Certified bond orders and spin correlations of tetramethyleneethane in the Hubbard model

The molecule is C₆H₈, with the SMILES [CH2]C(=C)C([CH2])=C. Its six carbons, numbered in that order, have one π orbital each, and the five bonds are 1–2–3, 4–5, 2–4 and 4–6. The Hamiltonian is H = −t Σ hᵢⱼ + U Σ nᵢ↑nᵢ↓, where hᵢⱼ = Σσ (c†ᵢσ cⱼσ + h.c.) hops along a bond. Here t = 1 and U = 2, so energies are in units of t.

Consider the lowest state of this finite lattice model with six π electrons and total spin S = Sᶻ = 0, or the equal mixture if there are several. We bound its expectation values of eight local operators X, such as h₁₂, n₁↑n₁↓ and S₁·S₂. A bond's order is ⟨hᵢⱼ⟩/2.

Bounds are rounded outwards (lower ones down, upper ones up). Ratios and percentages come from the printed numbers.

The Hückel levels are ±2, ±1 and 0 (twice), so six free electrons leave an open shell, with two in the two orbitals at 0. A Lanczos vector of spin 0 over 400 determinants shows that the lowest singlet has ⟨H⟩ ≤ −3.9950, against −3.7226 for the best determinant found, a correlation energy of 0.2724. So that singlet's ⟨X⟩ lies between the least and greatest values over all moments that obey its ceiling on ⟨H⟩, make ⟨A†B⟩ a positive semidefinite matrix, and have ⟨A†Z⟩ = 0 for Z = Σnᵢ − 6 and the total Sᶻ and S⁺. They are also invariant under spin rotations, particle–hole conjugation and the eight permutations of the atoms that preserve H. A and B run over 1, cᵢσ, nᵢ, nᵢ↑nᵢ↓, cᵢ↑cᵢ↓ and the spins Sᵢ and the families below, together with adjoints, spin-rotated images and i ↔ j.

level | added | moments | ⟨H⟩ ≥ | room under the ceiling | room/correlation energy | seconds for all X
1 | nᵢ↓cᵢ↑ on the 6 atoms | 31 | −4.3592 | 0.3642 | 134% | 1.3
2 | Sᶻᵢcⱼ↑ + S⁻ᵢcⱼ↓ on the 5 bonds; Sᶻᵢcₖ↑ + S⁻ᵢcₖ↓ on the 6 pairs i, k two bonds apart | 63 | −4.0062 | 0.0112 | 4.1% | 1.9
3 | c†c and cc on all 15 pairs (the D, Q and G conditions); nᵢcⱼ↑ on the 5 bonds; c†ⱼ↓cᵢ↑cᵢ↓ on the 5 bonds; the spin-½ parts of c†cc, one factor per atom, on the 6 connected triples | 171 | −3.9957 | 0.0007 | 0.26% | 6.3
4 | stationarity conditions, ⟨[H, A†B]⟩ = 0, true of any eigenstate, for A and B of the form cᵢ↑ or nᵢ↓cᵢ↑ | 171 | −3.9957 | 0.0007 | 0.26% | 5.6

Each end of each interval on ⟨X⟩ has its own verified certificate.

X | level 1 | level 2 | level 3 | level 4 | symmetry-averaged trial state
h₁₂ | [0.92, 1.41] | [1.162, 1.254] | [1.2016, 1.2238] | [1.2110, 1.2147] | 1.2133
h₂₄ | [−0.01, 1.32] | [0.59, 0.84] | [0.6728, 0.7328] | [0.6982, 0.7060] | 0.7018
h₁₂ − h₂₄ | [−0.36, 1.36] | [0.33, 0.65] | [0.4715, 0.5482] | [0.5051, 0.5163] | 0.5115
n₁↑n₁↓ | [0.034, 0.136] | [0.091, 0.115] | [0.1006, 0.1064] | [0.1030, 0.1038] | 0.1035
n₂↑n₂↓ | [0.096, 0.287] | [0.166, 0.197] | [0.1790, 0.1864] | [0.1823, 0.1833] | 0.1829
S₁·S₂ | [−0.65, 0.65] | [−0.290, −0.245] | [−0.2750, −0.2643] | [−0.2702, −0.2692] | −0.2698
S₁·S₃ | [−0.70, 0.70] | [0.136, 0.168] | [0.1531, 0.1580] | [0.1543, 0.1562] | 0.1557
S₂·S₄ | [−0.61, 0.61] | [−0.127, −0.043] | [−0.0913, −0.0728] | [−0.0883, −0.0755] | −0.0811

Level 2 proves that bond 1–2 has a higher order than 2–4 and that the spins on atoms 1 and 3 are ferromagnetically correlated. Subtracting level 4's intervals of h₁₂ and h₂₄ would give [0.5050, 0.5165], 1.03 times as wide as bounding the difference itself.

A worse trial state raises the ceiling. At level 3 the interval for h₂₄ then grows like this:

ceiling raised by | room | interval | width/√room
0 | 0.0007 | [0.6728, 0.7328] | 2.3
0.0007 | 0.0014 | [0.6600, 0.7455] | 2.3
0.002 | 0.0027 | [0.6430, 0.7623] | 2.3
0.01 | 0.0107 | [0.5831, 0.8210] | 2.3

From the first row to the third, the width goes as the room to the power 0.51, near the ½ expected if the least energy at fixed ⟨X⟩ is quadratic in ⟨X⟩.